Zero-point energy of ¹¹⁵In⁷⁹Br from local energies

The ¹Σ⁺ state of ¹¹⁵In⁷⁹Br, not rotating, is modelled in cm⁻¹ on the whole line by

H = −0.6089 d²/dx² + V, V = 20290y² + 300y³ + 2100y⁴, y = 1 − e⁻ˣ < 1.

Here x = 1.3(r − 2.564) for a bond length r in Å, and the reduced mass 46.785 u gives the kinetic coefficient K = 0.6089. V was fitted to CCSD(T)/def2-TZVPP energies from 2.37 to 2.92 Å (rms error 0.7 cm⁻¹ about its unrounded minimum) and made to keep a single well outside that range; the rounded numbers define H.

Enclose the lowest eigenvalue E₀, and test the spectroscopic formulas for ¹¹⁵In⁷⁹Br against it. All claims are about this model, not about experiment.

Bounds, including any figure marked "at least", are rounded outwards (lower ones down, upper ones up). Slacks and percentages come from the printed numbers.

Expanding, V = 20290(x² − 0.9852x³ + 0.6647x⁴ + …). Perturbation theory then gives levels Y₀₀ + ωₑ(v + ½) − ωₑxₑ(v + ½)², with ωₑ = 2√(0.6089·20290) = 222.302326, ωₑxₑ = 0.501114 and Dunham's constant Y₀₀ = 0.022478.

A Morse curve D(y − η)² has levels (2v + 1)√(KD)(1 − η) − K(v + ½)². With D = 20291.6 and η = −2.2×10⁻⁵, V minus that curve is about −9.821×10⁻⁶ − 0.8928y − 1.6y² + 300y³ + 2100y⁴, which is at least −0.019 (lowest at y = 0.029). So

E₀ ≥ √(0.6089·20291.6)·1.000022 − 0.6089/4 − 0.019 ≥ 110.986.

For A = d/dx + W(y), H = K A†A + U with U = V − KW² + K(1 − y)dW/dy, so E₀ ≥ min U. A linear W repeats the Morse comparison. A term wy² in W would cancel the 300y³ at w ≈ 1.35, and keeps U bounded below for |w| < √(2100/0.6089) = 58.7. Take

W = −0.4926 + 182.59y + 1.35y²,
U ≈ 111.0313 − 0.00142y − 11.02y² − 0.1834y³ + 2099y⁴.

U has minima 111.0169 at y = −0.051 and 111.0167 at y = 0.051, so E₀ ≥ 111.016. That removes 48% of the Morse bound's slack. It is still 0.032 under the best upper bound below, 111.0482369. In an uncertified grid solution the discarded K⟨A†A⟩ accounts for 2.5×10⁻⁵ cm⁻¹, and the rest is the mean of U above the bound.

From above, take φ = exp(−182.21x − 182.7e⁻ˣ). Integrating by parts, 365.4⟨yⁿ⁺¹⟩ = (0.98 − n)⟨yⁿ⟩ + n⟨yⁿ⁻¹⟩, so ⟨y⟩ = 0.002682, ⟨y²⟩ = 0.00273658008, ⟨y³⟩ = 7.0407×10⁻⁶ and ⟨y⁴⟩ = 2.24289×10⁻⁵. The kinetic energy is 0.6089·182.21/2, and

E₀ ≤ ⟨H⟩ ≈ 55.4738345 + 55.5252098 + 0.0021122 + 0.0471007, at most 111.048258.

The local energy Hφ/φ ≈ 111.1 − 2.225y − 34.65y² + 300y³ + 2100y⁴ has variance σ² = 0.014006. Also V ≥ 20300y² − 0.3, which puts E₁ above 331.8. Temple's inequality, E₀ ≥ ⟨H⟩ − σ²/(E₁ − ⟨H⟩), then lowers ⟨H⟩ by 0.014006/(331.8 − 111.048258) ≈ 0.0000634, to E₀ ≥ 111.048193.

Now multiply φ by a polynomial F(y). Any positive ψ gives Barta's bound E₀ ≥ min Hψ/ψ, which is the factorization with W = −ψ′/ψ; a linear program chooses F for it. Temple's bound uses the F of lowest energy (Ritz's). Each slack is the distance below 111.0482369, relative to the anharmonic shift |E₀ − ωₑ/2| = 0.103.

degree ≤ | Barta | slack | Temple | slack | Ritz (upper) | time
0 | 110.70 | 338% | 111.048193 | 0.043% | 111.048258 | 100 ms
2 | 110.993 | 54% | 111.048194 | 0.042% | 111.048257 | 400 ms
4 | 111.012 | 35% | 111.0482364 | 0.00049% | 111.0482370 | 400 ms
6 | 111.04724 | 0.97% | 111.0482368 | 9.7×10⁻⁵% | 111.0482369 | 600 ms
8 | 111.048221 | 0.015% | 111.0482368 | 9.7×10⁻⁵% | 111.0482369 | 2.2 s

Barta's certificate for degree ≤ 6 is F = 1 + 0.0029y + 0.0432y² − 0.404y³ − 2.68y⁴ − 1.87y⁵ + 4.01y⁶. Its local energy dips to 111.047457 at y = −0.101, 111.047256 at y = −0.003, 111.047247 at y = 0.079, 543 at y = 0.904 and 2450 at y = 0.985, while φ has an rms width of 0.052 in y. Sturm's theorem shows that neither F nor (H − 111.04724)(Fφ)/φ has a root with y ≤ 1.

Barta's bound passes Temple's for φ alone at degree 8. For ¹¹⁵In⁷⁹Br the best enclosure is 111.0482368 ≤ E₀ ≤ 111.0482369 cm⁻¹. Hence ωₑ/2 = 111.151 is too high by at least 0.10, ωₑ/2 − ωₑxₑ/4 = 111.0259 is too low by at least 0.022 and ωₑ/2 − ωₑxₑ/4 + Y₀₀ = 111.048363 is too high by at least 0.00012.

Gaps and ratios use the printed bounds unless stated. Intermediate decimals and uncertified values are each rounded from full precision. The final lower bound is the table's at degree 6, and the worked certificates are lower rungs.